Bounds on the spread of a 8σ hole in HBSe

HBSe is linear, in the order H–B–Se along z. It has B–H = 1.19 Å and B–Se = 1.74 Å. Ĥ is the Coulomb Hamiltonian of 10 electrons (30 more are frozen) in 9 orbitals: 8σ² 9σ² 10σ² 4π⁴ of Hartree–Fock (RHF) in cc-pVDZ, and the 4 virtual combinations closest to the STO-3G space. Its rounded integrals define a finite-basis problem, not the continuum one. Energies are in eV, with totals counted from E(RHF) = −2425.086 Eh. The Fock levels are 8σ −25.05 (73% on Se), 9σ −17.87 (48% on B), 10σ −13.42 (69% on Se), 4π −10.13 (77% on Se), 5π 4.84 (78% on B), 11σ 10.35 (49% on B) and 12σ 20.56 (52% on B). Percentages are uncertified weights of orbitals on atoms and, below, of vectors in excitations i → a of the RHF determinant (only the largest are listed).

ψ is the lowest of 1436 ¹A₁ states (in C₂v). An electron is suddenly removed from 8σ. Bound the probability F(t) that the ion is left less than t above ψ, from k Lanczos steps on the normalized hole state. Their diagonal and off-diagonal elements a_k and b_k are fixed by its first 2k energy moments (ψ comes from an untimed, verified diagonalization). Bounds are rounded outwards. Widths are taken from the printed bounds; other table entries, intermediate steps and diagnostics use unrounded values.

The 8σ spin orbital has occupation 0.9962, and its hole spreads over 2308 ²A₁ states with mean a₁ = 25.303, against Koopmans' 25.05. The variance, b₁² = 4.173², is 18% 10σ 4π → 5π, 14% 9σ 4π → 5π and 9.3% 8σ 9σ → 11σ. By Cantelli, F(17) ≤ 4.173²/(4.173² + 8.303²) ≈ 0.202 and F(41) ≥ 15.697²/(4.173² + 15.697²) ≈ 0.933.

With a₂ = 36.581 and b₂ = 12.540, the orthonormal polynomials at t = 29 are p₁ = 3.697/4.173 = 0.8859 and p₂ = (−7.581×0.8859 − 4.173)/12.540 = −0.8683. So a line at 29 can hold at most 1/(1 + 0.8859² + 0.8683²) < 0.395. It does so when the Lanczos matrix is extended to 3×3 with the diagonal element 29 − 12.540×0.8859/(−0.8683) ≈ 41.8, which gives the rounded weights 0.5963 at 22.4, 0.3939 at 29 and 0.0097 at 52.3. By the Chebyshev–Markov–Stieltjes inequalities, its weight below t, without and with that line, encloses the true one: F(29) is in [0.596, 0.991]. No gap is needed.

The chain goes on with (a, b) = (44.5, 15.6), (56.5, 21.7), …, and 32 steps take 76 ms. The table bounds F(t), and its last row the most that any cell of a fine partition of the energy axis can hold:
t | k = 1 | k = 2 | k = 4 | k = 8 | k = 16 | k = 32
17 | [0, 0.202] | [0, 0.080] | [0, 0.026] | [0, 0.009] | [0, 0.004] | [0, 0.002]
21 | [0, 0.485] | [0, 0.338] | [0, 0.293] | [0, 0.277] | [0.002, 0.262] | [0.008, 0.244]
23 | [0, 0.767] | [0, 0.728] | [0.005, 0.683] | [0.056, 0.558] | [0.149, 0.405] | [0.244, 0.284]
25 | [0, 0.995] | [0.034, 0.965] | [0.160, 0.891] | [0.185, 0.863] | [0.223, 0.799] | [0.256, 0.644]
27 | [0.141, 1] | [0.349, 0.984] | [0.397, 0.973] | [0.469, 0.956] | [0.593, 0.934] | [0.754, 0.906]
29 | [0.439, 1] | [0.596, 0.991] | [0.622, 0.987] | [0.717, 0.974] | [0.808, 0.953] | [0.868, 0.925]
33 | [0.772, 1] | [0.803, 0.999] | [0.870, 0.993] | [0.894, 0.988] | [0.911, 0.982] | [0.926, 0.975]
41 | [0.933, 1] | [0.937, 1] | [0.963, 0.999] | [0.970, 0.997] | [0.978, 0.995] | [0.981, 0.993]
any one line | ≤ 1 | ≤ 0.95 | ≤ 0.76 | ≤ 0.69 | ≤ 0.63 | ≤ 0.57

Diagonalization (uncertified) finds the main lines 0.24 at 21.03 (47% 9σ 4π → 5π), 0.48 at 25.32 (45% 8σ hole), 0.066 at 26.29 (29% 10σ 4π² → 5π²) and 0.057 at 27.26 (33% 9σ 4π² → 5π²). The widest interval left, at t = 25, is 0.32 eV from the line at 25.32. No line has half the weight, but 32 steps do not prove it.

For each hole, the same bounds on F at a window's two ends bound the weight in it:
hole | occupation | a₁ | b₁ | k | heaviest Ritz line | window | weight in it
8σ | 0.996 | 25.30 | 4.17 | 32 | 0.411 at 25.04 | 23 to 27 | [0.470, 0.662]
9σ | 0.988 | 17.67 | 4.83 | 32 | 0.823 at 15.93 | 14 to 18 | [0.822, 0.825]
10σ | 0.988 | 13.91 | 4.29 | 32 | 0.951 at 13.13 | 11 to 15 | [0.950, 0.951]
4π | 0.977 | 10.76 | 2.73 | 32 | 0.976 at 10.39 | 8 to 12 | [0.976, 0.977]